Raising a lower bound with T1 and T2 operators, a few at a time: 5 electrons in 4 orbitals of OF at 2.30 Å

OF, with its nuclei 2.30 Å apart along z. We keep 5 electrons in 4 atom-centred combinations of ROHF/cc-pVTZ orbitals of the doublet, and freeze the other 12. They are 1 = px(O), 2 = p(O→F), 3 = p(F→O), 4 = py(O).

Let a_p and b_p remove an up and a down electron from orbital p, and E_pq = a_p†a_q + b_p†b_q. Then H = Σ h_pq E_pq + ½ Σ (pq|rs) (E_pq E_rs − δ_qr E_ps) is defined by these rounded integrals, with h_pq = h_qp and (pq|rs) = (qp|rs) = (rs|pq). Any others are set to zero. That can drop small repulsion integrals, apart from their mean field, which we add to h. With that and the rounding, this H is only a model of the active space. Energies are in millihartree.
h11 = −3053, h22 = −3012, h33 = −1828, h44 = −3087, h23 = −2
(11|11) = 828, (11|22) = 723, (11|33) = 240, (11|44) = 758, (22|22) = 781, (22|33) = 266, (22|44) = 734, (33|33) = 875, (33|44) = 241, (44|44) = 860
(12|12) = 40, (14|14) = 42, (23|23) = 4, (24|24) = 41
(11|23) = −15, (22|23) = −13, (33|23) = −14, (44|23) = −15
(12|13) = −2, (24|34) = −2

E₀ is the lowest energy of this finite-basis H for 5 electrons with total spin 1/2. ⟨H⟩ is linear in the moments γ_pq = ⟨E_pq⟩ and Γ(pq|rs) = ⟨E_pq E_rs⟩ − δ_qr γ_ps, the spin-free one- and two-electron reduced density matrices (RDMs). As H is real, we can take the state to be real, with γ_pq = γ_qp and Γ(pq|rs) = Γ(rs|pq) = Γ(qp|sr). Minimizing ⟨H⟩ over all values of the moments that meet a chosen set of necessary conditions is a semidefinite program, and gives a lower bound (the variational 2-RDM method, or bootstrap).

Our operators are the excitations E_pq, the triplet excitations M_pq = √6 b_p†a_q, the singlet pairs S_pq = b_q a_p + b_p a_q, the triplet pairs T_pq = √6 a_q a_p, the hole pairs S† and T†, and c_p = √2 a_p and c†. The square roots only clear fractions. Averaging a state over all directions of its spin leaves γ and Γ unchanged, so we always do so, for trial states too. Then γ and Γ determine the averages of our operators' products, through ⟨a_p†a_q⟩ = γ_pq/2, ⟨a_p†b_r†b_s a_q⟩ = [2Γ(pq|rs) + Γ(ps|rq)]/6 and ⟨a_p†a_r†a_s a_q⟩ = [Γ(pq|rs) − Γ(ps|rq)]/6, and the same with a and b exchanged.

The N-representability conditions that we impose are:
- Sum rules, two for the number of electrons and one for the total spin: Σ γ_pp = 5, Σ_r Γ(pq|rr) = 4γ_pq and Σ Γ(pq|qp) = −4.
- The square O†O has ⟨O†O⟩ ≥ 0 for every real combination O of the operators in a chosen basis, so that their moment matrix ⟨A†B⟩ is positive semidefinite. It has a block for each type of operator, and the constant 1 counts as type E. Complete blocks give the P (S, T), Q (S†, T†) and G (E, M) conditions.

For a cubic operator O, the three-body terms cancel in the anticommutator {O†, O} = O†O + OO†, which we take as its square. So ⟨{O†, O}⟩ ≥ 0 is one more condition on the same moments (Erdahl). Cubic operators in the basis get blocks of their own, with entries ⟨{A†, B}⟩. The blocks Ec and Ma hold the products E_pq c_r (spin 1/2) and M_pq a_r (spin 3/2), and if complete they give the T2 condition. Sc and Ta hold S_pq c_r (spin 1/2) and T_pq a_r (spin 3/2), and give T1. Not all are independent, as S_pq c_r + S_qr c_p + S_rp c_q = 0. As in the T2′ condition, block Ec can also take linear operators L′ and L″, through ⟨(O + L′)†(O + L′) + (O + L″)(O + L″)†⟩ ≥ 0. We still write this as ⟨{O†, O}⟩, counting L′ and L″ among O's terms and marking them, as in c1′ and c1″.

This H is small enough to diagonalize, so we do that first. To make a trial state, we take the main kets of the exact lowest state, and optimize and round their amplitudes. This trial state, which we don't normalize, gives an upper bound. In its kets, pq creates the singlet pair a_p†b_q† + a_q†b_p†, pp creates a_p†b_p†, and a lone p creates a_p†.
ψ = 50|11 23 4⟩ + 22|11 24 3⟩ + 10|11 33 4⟩ + 6|11 22 4⟩ − |22 33 4⟩
Its energy is U ≈ −8661.440. The orbitals hold 2.00, 0.98, 1.02 and 1.00 electrons. By the gap we mean U minus the lower bound, and by a gain or loss a rise or fall of the lower bound. We also use E₀ to judge our progress and decide when to stop.

We start with every linear and quadratic operator in the basis. The bound is then −8666.38.

At each step we look for single operators or small groups that would rule out the current minimizer, and shortlist them, mainly by cheap estimates that use ψ. We try each candidate by solving again, and keep the one that raises the bound most per operator. Those that we show or work through are picked afterwards: the winner, and a sample that favours large gains and violations. Choices are made before rounding, and ties or very near ties are broken arbitrarily. Gains, losses and computed bounds follow from the rounded gaps, so a very small gain or loss shows as zero. Moments, matrix entries, weights and other diagnostics are each rounded from unrounded values, so they can disagree in the last digits, or show as zero when small. Numbers are computed in floating point unless they are called proved. Proved bounds are rounded outwards, and the windows between them come from the printed numbers. By the minimizer we mean the optimal moments, taken near their analytic centre if they aren't unique.

The dual solution is a certificate: it writes ⟨H⟩ as the bound plus nonnegative terms, such as weighted squares. A term's slack is its value in ψ, so the slacks add up to the gap and show where the bound, or ψ, falls short. In a tight certificate, an operator's square can therefore have a large weight only if the operator nearly annihilates ψ. A certificate's split into squares isn't unique, so squares that we quote in different places can come from different splits. If a square averages to −v at the minimizer, forcing it up to zero should raise the bound by about kv²/2, where k is its stiffness. A new operator often gains more than that, since it allows other squares too. One extra solve gives the stiffness of every square: 1/k = gᵀ(∇²Φ)⁻¹g, where g is the gradient of that average with respect to the independent moments, and Φ = −μ Σ log det is the interior-point solver's barrier, summed over the blocks and scalar inequalities, at the central path's point with μ = gap/200.

Step 1. The gap is 4.94. We try 22 candidates, and show 10.
Slack in each block or other part of the certificate, leaving out any that rounds to zero: E 0.30, M 3.78, S 0.14, S† 0.72.
Terms with most slack, taking at most one from each block: the square of M23 + 0.49 M33 + 0.25 M44 + 0.24 M11 + … with weight 8.6 has 3.8.
(a) The minimizer has Γ(22|22) = 0.22 (0.02 in ψ). For A = M22a3 and B = M43a4,
⟨{A†, A}⟩ = 3γ22 − 3Γ(22|22) − Γ(22|33) − 2Γ(23|32) = 0.28
⟨{A†, B}⟩ = Γ(22|44) + 2Γ(24|42) = −0.90, ⟨{B†, B}⟩ = 3γ44 − Γ(33|44) − 2Γ(34|43) − 3Γ(44|44) = 1.52
So O = A + 0.5B has ⟨{O†, O}⟩ = −0.24, against 0.12 in ψ.
Adding M22a3 and M43a4 would give the enlarged matrix the lowest eigenvalue −0.19, whose eigenvector's square has stiffness 22, which suggests a gain of 0.40. They gain 0.35, though neither helps alone.
(b) The minimizer has γ22 = 1.08 (0.98 in ψ). For A = S33c2 and B = S11c3,
⟨{A†, A}⟩ = 8 − 4γ22 − 8γ33 + 4Γ(22|33) + 4Γ(33|33) = −0.026
⟨{A†, B}⟩ = −4Γ(12|13) = −0.30, ⟨{B†, B}⟩ = 8 − 8γ11 − 4γ33 + 4Γ(11|11) + 4Γ(11|33) = 3.63
So O = A + 0.1B has ⟨{O†, O}⟩ = −0.050, against 0.027 in ψ.
Adding S11c3 and S33c2 would give eigenvalue −0.049 and stiffness 270, so we expect 0.32. They gain 0.36, and separately they gain 0.00 and 0.19.
(c) The minimizer has γ22 = 1.08 (0.98 in ψ). For A = S33c2 and B = S22c3,
⟨{A†, A}⟩ = 8 − 4γ22 − 8γ33 + 4Γ(22|33) + 4Γ(33|33) = −0.03
⟨{A†, B}⟩ = 4γ23 − 4Γ(22|23) − 4Γ(23|33) = −0.18, ⟨{B†, B}⟩ = 8 − 8γ22 − 4γ33 + 4Γ(22|22) + 4Γ(22|33) = 0.33
So O = A + 0.4B has ⟨{O†, O}⟩ = −0.12, against 0.002 in ψ.
Adding S22c3 and S33c2 would give eigenvalue −0.10 and stiffness 48, so we expect 0.24. They gain 0.56, and separately they gain 0.00 and 0.19.
Gains from other candidates: E42c2, E42c3 and E43c3 → 0.36; E42c3, E43c2 and E43c3 → 0.33; E42c3 and E43c3 → 0.32; S11c3, S22c3 and S33c2 → 0.83; S24c3 and S33c4 → 0.32; S24c3, S33c4 and S34c2 → 0.32; S33c2 → 0.19.
We keep S22c3 and S33c2. The new certificate has S22c3 in the square of S33c2 + 0.19 S22c3, with weight 13, and its cross terms with S22c3 supply −19 of the coefficient −26 of Γ(22|23) in ⟨H⟩.

Step 2. The gap is 4.38. We try 22 candidates, and show 10.
The off-diagonal moments that lower the minimizer's energy most, relative to ψ, are Γ(11|23) = 0.70 (0.64 in ψ; coefficient −30 in ⟨H⟩, counting every term with this moment), Γ(24|42) = −0.996 (−0.965 in ψ; coefficient 41 in ⟨H⟩) and Γ(23|44) = 0.36 (0.32 in ψ; coefficient −30 in ⟨H⟩).
The minimizer has Γ(22|22) = 0.18 (0.02 in ψ) and Γ(23|32) = 0.69 (0.59 in ψ; coefficient 4 in ⟨H⟩). For A = E24c2, B = E22c4 and C = E34c3,
⟨{A†, A}⟩ = 2γ22 − Γ(22|22) + Γ(22|44) + 2Γ(24|42) = 1.01
⟨{A†, B}⟩ = −γ22 − Γ(22|22) = −1.23, ⟨{B†, B}⟩ = 2γ22 + 2Γ(22|22) = 2.47
⟨{A†, C}⟩ = −Γ(23|32) = −0.69, ⟨{B†, C}⟩ = −Γ(22|33) = −1.04, ⟨{C†, C}⟩ = 2γ33 − Γ(33|33) + Γ(33|44) + 2Γ(34|43) = 3.30
So O = A + 0.7B + 0.4C has ⟨{O†, O}⟩ = −0.11, against 0.15 in ψ.
Adding E22c4, E24c2 and E34c3 would give eigenvalue −0.074 and stiffness 94, so we expect 0.26. They gain 0.32, though none of them helps alone.
Other candidates:
add | lowest eigenvector of the enlarged matrix | eigenvalue −v | eigenvector's square in ψ | k | kv²/2 | gain
E42c3, E43c3 | 0.7 E42c3 − 0.7 E43c3 | −0.11 | 0.021 | 53 | 0.32 | 0.44
M22a3, M43a4 | 0.9 M22a3 + 0.4 M43a4 | −0.24 | 0.11 | 35 | 1.0 | 0.80
M22a4, M23a4, M33a4 | 0.7 M33a4 + 0.5 M23a4 + 0.5 M22a4 | −0.19 | 0.048 | 12 | 0.22 | 0.50
M22a4, M32a4, M33a4 | 0.7 M33a4 + 0.5 M32a4 + 0.5 M22a4 | −0.19 | 0.048 | 15 | 0.27 | 0.51
S11c3 | S33c2 + 0.2 S22c3 + 0.09 S11c3 | −0.032 | 0.021 | 300 | 0.15 | 0.27
S22c4, S24c3, S33c4 | 0.8 S24c3 + 0.6 S33c4 − 0.3 S22c4 | −0.31 | 0.007 | 15 | 0.72 | 0.77
S23c4, S24c3, S33c4 | 0.8 S24c3 + 0.6 S33c4 + 0.09 S23c4 | −0.23 | 0.052 | 34 | 0.90 | 0.74
S24c1, S34c1 | S24c1 − 0.2 S34c1 | −0.066 | 0.052 | 44 | 0.10 | 0.21
S24c3, S33c4 | 0.8 S24c3 + 0.6 S33c4 | −0.20 | 0.054 | 33 | 0.66 | 0.68
We keep M22a3 and M43a4. The new certificate has M43a4 in the square of M22a3 + 0.54 M43a4, with weight 4.0, and its cross terms with M43a4 supply 8.6 of the coefficient 41 of Γ(24|42) in ⟨H⟩.

Step 3. The gap is 3.58. We try 22 candidates, and show 6.
The minimizer has Γ(24|43) = 0.01 (−0.19 in ψ; coefficient −4 in ⟨H⟩) and Γ(22|22) = 0.38 (0.02 in ψ). For A = E24c3, B = c4″, C = E24c2 and D = E22c4,
⟨{A†, A}⟩ = 2γ22 − Γ(22|33) + 2Γ(24|42) + Γ(33|44) = 0.19
⟨BA†⟩ = −γ23 − Γ(24|43) = −0.33, ⟨BB†⟩ = 2 − γ44 = 1.00
⟨{A†, C}⟩ = −Γ(22|23) + Γ(23|44) = 0.15, ⟨CB†⟩ = −γ22 − Γ(24|42) = −0.16, ⟨{C†, C}⟩ = 2γ22 − Γ(22|22) + Γ(22|44) + 2Γ(24|42) = 1.12
⟨{A†, D}⟩ = −Γ(22|23) + Γ(24|43) = −0.13, ⟨DB†⟩ = 2γ22 − Γ(22|44) = 1.16, ⟨{C†, D}⟩ = −γ22 − Γ(22|22) = −1.55, ⟨{D†, D}⟩ = 2γ22 + 2Γ(22|22) = 3.10
So O = A + 0.9B − 0.8C − 0.7D has ⟨{O†, O}⟩ = −0.38, against 0.079 in ψ.
Adding E22c4, E24c2, E24c3 and c4″ would give eigenvalue −0.12 and stiffness 31, so we expect 0.22. They gain 0.27.
Other candidates:
add | eigenvector | −v | in ψ | k | kv²/2 | gain
E42c3, E43c3 | 0.8 E43c3 − 0.6 E42c3 | −0.15 | 0.023 | 46 | 0.52 | 0.64
M11a3 | 0.7 M11a3 + 0.6 M22a3 + 0.4 M43a4 | −0.091 | 0.021 | 38 | 0.16 | 0.21
M11a4, M22a4, M23a4, M32a4, M33a4 | 0.6 M33a4 + 0.4 M32a4 + 0.4 M23a4 + 0.4 M22a4 + … | −0.37 | 0.006 | 47 | 3.2 | 2.22
S22c4, S24c3, S33c4 | 0.7 S24c3 + 0.6 S33c4 − 0.3 S22c4 | −0.34 | 0.017 | 8.6 | 0.50 | 0.55
S24c3, S33c4 | 0.7 S24c3 + 0.7 S33c4 | −0.24 | 0.066 | 18 | 0.52 | 0.48
We keep M11a4, M22a4, M23a4, M32a4 and M33a4. To see why M33a4 and M22a4 go together, note that M33a4|11 23 4⟩ = −M22a4|11 23 4⟩ and M33a4|11 24 3⟩ = M22a4|11 23 4⟩. In ψ, |11 23 4⟩ and |11 24 3⟩ have amplitudes 50 and 22, so they cancel in M33a4 + 0.56 M22a4. Its square averages to 0 in ψ, against 1.2 for M33a4 alone. The new certificate has M22a4 in the square of M33a4 + 0.6 M11a4 + 0.6 M22a4 + 0.47 M23a4 + 0.34 M32a4, with weight 4.8, and its cross terms with M22a4 supply −14 of the coefficient −26 of Γ(22|23) in ⟨H⟩.

Step 4. The gap is 1.362. We try 19 candidates, and show 8.
Slack by part: E 0.03, S 0.16, S† 0.62, Ma 0.53, Sc 0.02.
(a) The minimizer has γ22 = 1.05 (0.98 in ψ) and Γ(24|34) = 0.04 (0.00 in ψ; coefficient −4 in ⟨H⟩). For A = S33c2 and B = S44c3,
⟨{A†, A}⟩ = 8 − 4γ22 − 8γ33 + 4Γ(22|33) + 4Γ(33|33) = 0.003
⟨{A†, B}⟩ = −4Γ(24|34) = −0.16, ⟨{B†, B}⟩ = 8 − 4γ33 − 8γ44 + 4Γ(33|44) + 4Γ(44|44) = 0.58
So O = A + 0.3B has ⟨{O†, O}⟩ = −0.041, against 0.0020 in ψ.
Adding S44c3 would give eigenvalue −0.045 and stiffness 70, so we expect 0.071. It gains 0.152.
(b) The minimizer has γ22 = 1.05 (0.98 in ψ). For A = S33c2, B = S44c3 and C = S11c3,
⟨{A†, A}⟩ = 8 − 4γ22 − 8γ33 + 4Γ(22|33) + 4Γ(33|33) = 0.003
⟨{A†, B}⟩ = −4Γ(24|34) = −0.16, ⟨{B†, B}⟩ = 8 − 4γ33 − 8γ44 + 4Γ(33|44) + 4Γ(44|44) = 0.58
⟨{A†, C}⟩ = −4Γ(12|13) = −0.31, ⟨{B†, C}⟩ = 4Γ(14|14) = 0.02, ⟨{C†, C}⟩ = 8 − 8γ11 − 4γ33 + 4Γ(11|11) + 4Γ(11|33) = 3.25
So O = A + 0.2B + 0.1C has ⟨{O†, O}⟩ = −0.067, against 0.027 in ψ.
Adding S11c3 and S44c3 would give eigenvalue −0.073 and stiffness 81, so we expect 0.22. They gain 0.483, and separately they gain 0.214 and 0.152.
(c) The minimizer has Γ(11|33) = 1.83 (2.03 in ψ). For A = S33c1, B = S12c3 and C = S23c1,
⟨{A†, A}⟩ = 8 − 4γ11 − 8γ33 + 4Γ(11|33) + 4Γ(33|33) = 0.201
⟨{A†, B}⟩ = 2γ23 − 2Γ(11|23) − 2Γ(12|31) − 2Γ(23|33) = −0.402, ⟨{B†, B}⟩ = 4 − 2γ11 − 2γ22 − 2γ33 + 2Γ(11|22) + Γ(11|33) + 2Γ(12|21) + Γ(22|33) = 0.82
⟨{A†, C}⟩ = −4γ23 + 2Γ(11|23) + 4Γ(23|33) = 0.776, ⟨{B†, C}⟩ = −2 + γ11 + γ22 + γ33 − Γ(11|22) − Γ(12|21) + Γ(13|31) − Γ(22|33) − Γ(23|32) = −1.32, ⟨{C†, C}⟩ = 4 − 2γ11 − 2γ22 − 2γ33 + Γ(11|22) + Γ(11|33) + 2Γ(22|33) + 2Γ(23|32) = 3.24
So O = A + 0.3B − 0.1C has ⟨{O†, O}⟩ = −0.010, against 0.017 in ψ.
Adding S12c3, S23c1 and S33c1 would give eigenvalue −0.010 and stiffness 120, so we expect 0.006. They gain 0.008, though none of them helps alone.
Gains from other candidates: M11a2 and M32a3 → 0.011; M11a3 → 0.065; M42a3 → 0.048; S11c3 → 0.214; S12c3, S13c2 and S33c1 → 0.008.
We keep S11c3 and S44c3. The new certificate has S11c3 in the square of S33c2 + 0.1 S22c3 + 0.08 S44c3 + 0.06 S11c3, with weight 17.

Step 5. The gap is 0.879. We try 12 candidates, and show 9.
Terms with most slack: the square of M22a3 + 0.53 M43a4 with weight 2.8 has 0.31; the square of S24† + 0.16 S34† with weight 26 has 0.19.
add | eigenvector | −v | in ψ | k | kv²/2 | gain
E13c1, E23c2, E33c3, E43c4, c3″ | 0.7 c3″ + 0.5 E33c3 + 0.3 E23c2 + 0.3 E13c1 + … | −0.012 | 0.010 | 1300 | 0.094 | 0.244
M11a2, M11a3, M32a3 | 0.9 M22a3 + 0.4 M43a4 − 0.2 M11a3 + 0.1 M32a3 + … | −0.017 | 0.091 | 160 | 0.023 | 0.042
M11a2, M11a3, M32a3, M42a4 | 0.8 M22a3 + 0.4 M32a3 + 0.4 M43a4 − 0.3 M11a2 + … | −0.025 | 0.077 | 110 | 0.034 | 0.060
M11a2, M32a3 | 0.9 M22a3 + 0.5 M43a4 + 0.1 M32a3 − 0.1 M11a2 | −0.0095 | 0.088 | 370 | 0.017 | 0.026
M11a2, M32a3, M42a4 | 0.7 M22a3 + 0.5 M32a3 + 0.4 M43a4 − 0.3 M11a2 + … | −0.021 | 0.071 | 160 | 0.035 | 0.051
M11a3 | 0.9 M22a3 + 0.4 M43a4 − 0.2 M11a3 | −0.0086 | 0.091 | 110 | 0.004 | 0.014
M32a3 | 0.9 M22a3 + 0.5 M43a4 + 0.08 M32a3 | −0.0043 | 0.084 | 940 | 0.009 | 0.014
M42a4 | 0.9 M22a3 + 0.5 M43a4 − 0.03 M42a4 | −0.0024 | 0.084 | 990 | 0.003 | 0.008
S44c2 | S33c2 + 0.1 S44c3 + 0.1 S22c3 − 0.05 S44c2 + … | −0.00053 | 0.0055 | 23000 | 0.003 | 0.008
We keep E13c1, E23c2, E33c3, E43c4 and c3″. Note that (E33c3)†|11 23 4⟩ = −0.5 (E23c2)†|11 23 4⟩. So this ket of ψ is annihilated by the adjoint of E33c3 + 0.5 E23c2. Its square averages to 0.48 in ψ, against 1.0 for E33c3 alone. The new certificate has E23c2 in the square of c3″ + 0.56 E33c3 + 0.43 E23c2 + 0.39 E13c1 + …, with weight 32.

Step 6. The gap is 0.635. We try 25 candidates, and show 7.
Slack by part: E 0.11, S† 0.12, Ec 0.24, Ma 0.03, Sc 0.14.
Terms with most slack: the square of c3″ + 0.56 E33c3 + 0.43 E23c2 + 0.39 E13c1 + … with weight 32 has 0.24; the square of S33c2 + 0.07 S44c3 + 0.06 S22c3 + 0.06 S11c3 with weight 23 has 0.14; the square of E33 − 0.14 E32 + 0.08 E23 − 0.99 + … with weight 303 has 0.11.
add | eigenvector | −v | in ψ | k | kv²/2 | gain
E12c1 | 0.8 c3″ + 0.3 E23c2 + 0.3 E13c1 − 0.04 E12c1 + … | −0.0012 | 0.0018 | 160000 | 0.12 | 0.081
E22c2, E23c3, E33c2 | 0.9 c3″ + 0.3 E13c1 + 0.2 E23c2 + 0.2 E23c3 + … | −0.0033 | 0.00065 | 29000 | 0.16 | 0.269
E32c3 | 0.8 c3″ + 0.4 E33c3 + 0.3 E23c2 − 0.006 E32c3 + … | −0.00015 | 0.0041 | 1000000 | 0.011 | 0.009
E33c2 | 0.9 c3″ + 0.3 E23c2 + 0.3 E13c1 + 0.05 E33c2 + … | −0.0020 | 0.0013 | 370000 | 0.74 | 0.178
E33c2, E42c4, c2′ | 0.9 c3″ + 0.3 E23c2 + 0.2 E13c1 + 0.2 E43c4 + … | −0.0033 | 0.00084 | 34000 | 0.19 | 0.234
E44c2 | 0.9 c3″ + 0.3 E23c2 + 0.3 E13c1 + 0.05 E44c2 + … | −0.0020 | 0.0011 | 160000 | 0.32 | 0.144
S11c2 | S33c2 + 0.07 S44c3 + 0.06 S11c3 − 0.008 S11c2 + … | −0.00020 | 0.0061 | 55000 | 0.001 | 0.005
We keep E33c2, which takes two electrons from p(O→F) and p(F→O) and puts one into p(F→O). The new certificate has E33c2 in the square of c3″ + 0.3 E23c2 + 0.27 E13c1 + 0.13 E33c3 + 0.06 E33c2 + …, with weight 84, and its cross terms with E33c2 supply −5.8 of the coefficient −28 of Γ(23|33) in ⟨H⟩.

Step 7. The gap is 0.457. We try 24 candidates, and show 7.
Slack by part: E 0.118, S† 0.052, Ec 0.087, Ma 0.013, Sc 0.187.
add | eigenvector | −v | in ψ | k | kv²/2 | gain
E21c1, E22c2 | 0.9 c3″ + 0.2 E23c2 + 0.2 E13c1 + 0.2 E43c4 + … | −0.0015 | 0.00080 | 200000 | 0.23 | 0.172
E21c1, E22c2, E23c3 | 0.9 c3″ + 0.2 E13c1 + 0.2 E23c3 + 0.2 E23c2 + … | −0.0023 | 0.00084 | 18000 | 0.048 | 0.184
E21c1, E42c4 | 0.9 c3″ + 0.2 E23c2 + 0.2 E13c1 + 0.2 E43c4 + … | −0.0016 | 0.00056 | 81000 | 0.10 | 0.125
E22c2, E23c3 | 0.9 c3″ + 0.2 E13c1 + 0.2 E23c3 + 0.2 E23c2 + … | −0.0015 | 0.00047 | 19000 | 0.021 | 0.091
S11c2 | S33c2 + 0.07 S44c3 + 0.07 S11c3 − 0.01 S11c2 + … | −0.00033 | 0.0087 | 85000 | 0.005 | 0.007
S12c3, S23c1, S33c1 | S33c1 − 0.2 S23c1 + 0.1 S12c3 | −0.010 | 0.0032 | 190 | 0.010 | 0.010
S44c2 | 0.7 S44c2 − 0.6 S44c3 − 0.4 S33c2 − 0.03 S11c3 + … | −0.0042 | 0.0013 | 12 | <0.001 | 0.003
We keep E21c1 and E22c2.

Step 8. The gap is 0.285. We try 19 candidates, and show 7.
Slack by part: E 0.088, S† 0.028, Ec 0.080, Ma 0.006, Sc 0.083.
Terms with most slack: the square of E33 − 0.14 E32 + 0.08 E23 − 0.99 + … with weight 283 has 0.09; the square of S33c2 + 0.07 S44c3 + 0.07 S22c3 + 0.05 S11c3 with weight 21 has 0.08; the square of c3″ + 0.24 E23c2 + 0.22 E13c1 + 0.21 E43c4 + … with weight 132 has 0.08.
add | eigenvector | −v | in ψ | k | kv²/2 | gain
E11c2 | 0.9 c3″ + 0.2 E23c2 + 0.2 E13c1 + 0.04 E11c2 + … | −0.00026 | 0.00036 | 57000 | 0.002 | 0.019
E23c3 | 0.9 c3″ + 0.2 E13c1 + 0.2 E23c2 + 0.1 E23c3 + … | −0.00024 | 0.00037 | 110000 | 0.003 | 0.012
E23c3, c3′ | 0.9 c3″ + 0.2 E23c3 + 0.2 E23c2 + 0.2 E13c1 + … | −0.00041 | 0.00051 | 90000 | 0.008 | 0.025
E42c4 | 0.9 c3″ + 0.2 E23c2 + 0.2 E13c1 − 0.022 E42c4 + … | −0.00010 | 0.00038 | 310000 | 0.002 | 0.007
E44c2 | 0.9 c3″ + 0.2 E23c2 + 0.2 E13c1 + 0.1 E44c2 + … | −0.00028 | 0.00034 | 8000 | <0.001 | 0.002
S23c1, S33c1 | S33c1 − 0.3 S23c1 | −0.0074 | 0.00059 | 180 | 0.005 | 0.012
S44c2 | 0.8 S44c2 − 0.6 S44c3 − 0.2 S33c2 + … | −0.0012 | 0.00011 | 7.7 | <0.001 | 0.000
We keep E11c2, which takes two electrons from px(O) and p(O→F) and puts one into px(O).

Step 9. The gap is 0.266. We try 22 candidates, and show 6.
add | eigenvector | −v | in ψ | k | kv²/2 | gain
E23c3, E42c4, E44c3 | 0.9 E23c3 + 0.3 E33c2 − 0.2 E22c2 − 0.2 E44c3 + … | −0.0018 | 0.0015 | 2700 | 0.004 | 0.043
E23c3, E44c3, c2′ | 0.8 E23c3 + 0.5 E33c2 + 0.3 c3″ − 0.2 E22c2 + … | −0.0019 | 0.00087 | 8900 | 0.016 | 0.050
E23c3, c2′ | 0.6 c3″ + 0.6 E23c3 + 0.5 E33c2 − 0.2 E22c2 + … | −0.00066 | 0.00075 | 12000 | 0.003 | 0.010
E44c2 | 0.9 c3″ + 0.3 E44c2 + 0.2 E13c1 + 0.2 E23c2 + … | −0.0012 | 0.00063 | 5500 | 0.004 | 0.016
S23c1, S33c1 | S33c1 − 0.3 S23c1 | −0.0018 | 0.00028 | 610 | 0.001 | 0.001
S44c2 | 0.7 S44c2 − 0.7 S44c3 − 0.03 S33c2 + … | −0.019 | <0.0001 | 35 | 0.006 | 0.008
We keep E23c3, E44c3 and c2′. The new certificate has E44c3 in the square of c3″ + 0.61 E23c3 + 0.39 E33c2 − 0.09 E44c3 + …, with weight 44.

With 23 operators added, the bound is −8661.656 and the gap is 0.216. We stop here, because little is left to gain in this way.

To judge what completing one block would gain, we can add up kv²/2 over the negative eigenvectors that it would have at the last minimizer:
block | lowest eigenvalue | Σ kv²/2 | gain
Ec | −0.0091 | 0.027 | 0.096
Ma | −0.000054 | <0.001 | 0.000
Sc | −0.0032 | 0.004 | 0.012
Ta | 0.019 | 0 | 0.000
Completing every cubic block would leave a gap of 0.092.

To see which of the first 8 choices still matter, we take each out of the final basis in turn:
operators | gain when added | loss if removed now
S22c3, S33c2 | 0.56 | 0.540
M22a3, M43a4 | 0.80 | 0.000
M11a4, M22a4, M23a4, M32a4, M33a4 | 2.22 | 0.034
S11c3, S44c3 | 0.483 | 0.259
E13c1, E23c2, E33c3, E43c4, c3″ | 0.244 | 0.663
E33c2 | 0.178 | 0.077
E21c1, E22c2 | 0.172 | 0.196
E11c2 | 0.019 | 0.044

Call an orbital full if it holds over 1.5 electrons in ψ, empty if under 0.5, and otherwise half-full. This is what the bound loses when a whole class of operators is taken out of the basis, leaving aside the constant and any linear operators:
block | takes electrons from | puts them into | operators | loss
Ec | full, half-full | full | 2 | 0.663
Ec | full, full | half-full | 1 | 0.084
Ec | half-full, half-full | half-full | 7 | 0.663
Ma | full, half-full | full | 1 | 0.034
Ma | half-full, half-full | half-full | 6 | 0.034
Sc | full, full, half-full | – | 1 | 0.242
Sc | half-full, half-full, half-full | – | 3 | 0.540

A cheaper search takes the candidate with the highest score per operator at each step, without trying the others. Let −v be the lowest eigenvalue that the candidate's block would have at the minimizer, and s the average in ψ of that eigenvector's square. To offset the factors √6, we divide the violations in blocks Ma and Ta by 1.5 before comparing them. From the same start, each score picks up to 16 operators, and stops sooner if it finds no candidate that fits. These are its picks, and the gap after each:
By the violation v: S24c3 and S33c4 → 4.62; S22c3 and S33c2 → 3.70; M22a3 and M43a4 → 3.10; S44c2 and S44c3 → 3.02; M11a3 → 2.768; S11c3 → 2.525; M11a4, M22a4, M32a4 and M33a4 → 1.445; M23a4 → 0.856; M32a3 → 0.841.
By the relative violation v/(v + s): M42a3 → 4.93; S33c2 → 4.75; E24c4 → 4.75; E34c4 → 4.74; S44c1 → 4.74; S22c3 → 4.38; S44c3 → 4.37; S11c3 → 4.08; S44c2 → 4.08; E42c3 and E43c3 → 3.43; E42c2 → 3.27; T23a4 → 3.27; M22a4 and M33a4 → 3.18; M11a4 → 2.397.
By their product v²/(v + s): S22c4, S24c3 and S33c4 → 4.60; S22c3 and S33c2 → 3.61; M22a4 and M33a4 → 3.48; M23a4 and M32a4 → 3.25; M11a4 → 1.738; S44c3 → 1.541; S34c2 → 1.483; S11c3 → 1.055; M11a3, M22a3 and M43a4 → 0.865.
By the estimate kv²/2, capped at gap × v/(v + s): M22a3, M32a3, M42a4 and M43a4 → 4.08; M11a2 → 3.10; S33c2 → 2.871; M11a4, M22a4, M32a4 and M33a4 → 1.823; M23a4 → 1.302; S11c3 → 1.098; S44c3 → 0.917; S22c3 → 0.828; M11a3 → 0.819; S44c2 → 0.813.
The search above, which also tried larger groups, left 0.635 after 16 operators.

The sum-of-squares certificate for the conditions that we chose, rounded to rational numbers and verified in exact arithmetic, proves E₀ ≥ −8661.657. These are some of its main squares:
weight | operator | slack
241 | E33 − 0.14 E32 + 0.08 E23 − 1.09 + … | 0.065
100 | S33† + 0.2 S23† + 0.17 S22† + … | 0.001
141 | c3″ + 0.23 E23c2 + 0.22 E13c1 + 0.21 E43c4 + … | 0.038
24 | S33c2 + 0.12 S22c3 + 0.06 S44c3 + 0.04 S11c3 | 0.063
14 | E23c3 + 0.62 E33c2 − 0.25 E22c2 − 0.23 c2′ + … | 0.017
7.1 | M33a4 + 0.59 M22a4 + 0.48 M11a4 − 0.21 M32a4 + … | 0.008
Note that S33†|11 22 4⟩ = −S23†|11 23 4⟩. These kets have amplitudes 6 and 50 in ψ, so they cancel in S33† + 0.12 S23†. Its square averages to 0.0018 in ψ, against 0.037 for S33† alone.
Note that S33c2|22 33 4⟩ = S11c3|11 23 4⟩. These kets have amplitudes −1 and 50 in ψ, so they cancel in S33c2 + 0.02 S11c3. Its square averages to 0.00048 in ψ, against 0.0020 for S33c2 alone.

With the trial state, we have proved −8661.657 ≤ E₀ ≤ −8661.439, a window of 0.218. Our earlier diagonalization gave E₀ ≈ −8661.469, so the lower bound is off by 0.188 and the upper by 0.030.